Building the Kantorovich potential of three atoms on 10 sites of a simple cubic lattice

A finite lattice model has three atoms, at most one per site. The sites are A (2,2,0), B (1,0,1), C (1,1,1), D (2,1,1), E (3,1,1), F (2,2,1), G (1,1,2), H (1,0,3), J (0,1,3), K (1,1,3). The soft-core pair energy 200/(1 + r⁶/8) is rounded to w = 178, 100, 46, 22, 12, 7, 3, 2, 1, 1, 1 at squared distances r² = 1, 2, 3, 4, 5, 6, 8, 9, 11, 13, 14. The mean occupations are ρ = A 0.3, B 0.1, C 0.2, D 0.3, E 0.4, F 0.4, G 0.3, H 0.3, J 0.3, K 0.4. A plan is a mixture of configurations (lists of occupied sites) with these means, and V is the least mean repulsion of any plan. No quantum state with these occupations has less.

The pair energies are
  B   C   D   E   F   G   H   J   K
A 7  46 100  46 178   7   1   1   1
B   178 100  12  12 100  22   7  12
C       178  22 100 178  12  12  22
D           178 178 100   7   3  12
E               100  12   2   1   3
F                    46   2   2   7
G                       100 100 178
H                           100 178
J                               178

Given any potential u on the sites, call a configuration's repulsion minus its sum of u its net energy. If c is the lowest of the 120 net energies, averaging gives V ≥ c + Σ u_i ρ_i. Start from u = 0. The lowest configuration is ABJ, so V ≥ c = 7 + 1 + 7 = 15.

If every lowest configuration has at most k atoms in a set S, but ρ(S) > k, raising u on S by δ gains δ(ρ(S) − k), until a fuller configuration ties. Each step scans many sets for an S with a large gain. It lists the configurations that are lowest, then one that ties with them soonest and its present net energy.
1. S = DG has ρ = 0.6 but gets none from ABJ. AEG has 1 there, at 65, so δ = 50. Now u = (0, 0, 0, 50, 0, 0, 50, 0, 0, 0), c = 15, V ≥ 45.
2. S = ACDFGHJK has ρ = 2.5 but gets 2 from ABJ, AEG. ADJ has 3 there, at 104 − 50 = 54, so δ = 39. Now u = (39, 0, 39, 89, 0, 39, 89, 39, 39, 39), c = −63, V ≥ 64.5.
3. S = CDFG has ρ = 1.2 but gets at most 1 from ABJ, ADJ, AEG. FGH has 2 there, at 148 − 39 − 89 − 39 = −19, so δ = 44. Now u = (39, 0, 83, 133, 0, 83, 133, 39, 39, 39), c = −107, V ≥ 73.3.
4. S = CDEFK has ρ = 1.7 but gets 1 from ADJ, AEG, FGH, FGJ. ADK has 2 there, at 113 − 39 − 133 − 39 = −98, so δ = 9. Now u = (39, 0, 92, 142, 9, 92, 133, 39, 39, 48), c = −116, V ≥ 79.6.
5. S = AEFHJK has ρ = 2.1 but gets 2 from ADJ, ADK, AEG, FGH, FGJ. FHJ has 3 there, at 104 − 92 − 39 − 39 = −66, so δ = 50. Now u = (89, 0, 92, 142, 59, 142, 133, 89, 89, 98), c = −216, V ≥ 84.6.
6. S = DEF has ρ = 1.1 but gets 1 from ADJ, ADK, AEG, FGH, FGJ, FHJ. DFJ has 2 there, at 183 − 142 − 142 − 89 = −190, so δ = 26. Now u = (89, 0, 92, 168, 85, 168, 133, 89, 89, 98), c = −242, V ≥ 87.2.
7. S = BC has ρ = 0.3 but gets none from ADJ, ADK, AEG, DFJ, FGH, FGJ, FHJ. BFJ has 1 there, at 21 − 168 − 89 = −236, so δ = 6. Now u = (89, 6, 98, 168, 85, 168, 133, 89, 89, 98), c = −242, V ≥ 89.
8. S = BCDEGHJK has ρ = 2.3 but gets 2 from ADJ, ADK, AEG, BFJ, DFJ, FGH, FGJ, FHJ. CEJ has 3 there, at 35 − 98 − 85 − 89 = −237, so δ = 5. Now u = (89, 11, 103, 173, 90, 168, 138, 94, 94, 103), c = −252, V ≥ 90.5.
9. S = BEHK has ρ = 1.2 but gets at most 1 from ADJ, ADK, AEG, BFJ, CEJ, DFJ, FGH, FGJ, FHJ. BFK has 2 there, at 31 − 11 − 168 − 103 = −251, so δ = 1. Now u = (89, 12, 103, 173, 91, 168, 138, 95, 94, 104), c = −253, V ≥ 90.7.
10. S = BDEGHJK has ρ = 2.1 but gets 2 from ADK, AEG, BFJ, BFK, CEH, CEJ, EFK, FGH, FHJ. DHJ has 3 there, at 110 − 173 − 95 − 94 = −252, so δ = 1. Now u = (89, 13, 103, 174, 92, 168, 139, 96, 95, 105), c = −255, V ≥ 90.8.

The lowest configurations can now be mixed into ρ, and such a plan attains the bound:
probability | configuration | repulsion | sum of u
0.2 | ADK | 100 + 1 + 12 = 113 | 368
0.2 | CEJ | 22 + 12 + 1 = 35 | 290
0.2 | FGH | 46 + 2 + 100 = 148 | 403
0.1 | AEG | 46 + 7 + 12 = 65 | 320
0.1 | BFK | 12 + 12 + 7 = 31 | 286
0.1 | DHJ | 7 + 3 + 100 = 110 | 365
0.1 | EFK | 100 + 3 + 7 = 110 | 365
Hence V = 0.2·113 + 0.2·35 + 0.2·148 + 0.1·65 + 0.1·31 + 0.1·110 + 0.1·110 = 90.8, which is 165.71 below the mean field, Σ_{i<j} w_ij ρ_i ρ_j = 256.51. Relative to that 165.71, the gap was 46% initially, 16% after step 2, 3.7% after step 5, 0.18% after step 8 and 0.060% after step 9.

Other starting points would have given:
trial potential | u, rounded | lowest | V ≥ | gap
the Hartree potential Σ_{j≠i} w_ij ρ_j | 133, 121, 203, 256, 119, 186, 232, 140, 137, 174 | ADK, BFK | 63.7 | 16%
the Fermi–Amaldi potential, 2/3 of Σ_{j≠i} w_ij ρ_j | 88, 81, 135, 171, 79, 124, 155, 93, 91, 116 | BFK | 52.1 | 23%
the potential of ρ less the one unit of charge nearest the site (its own first) | 31, 23, 69, 131, 35, 79, 115, 39, 36, 67 | BFK | 56.1 | 21%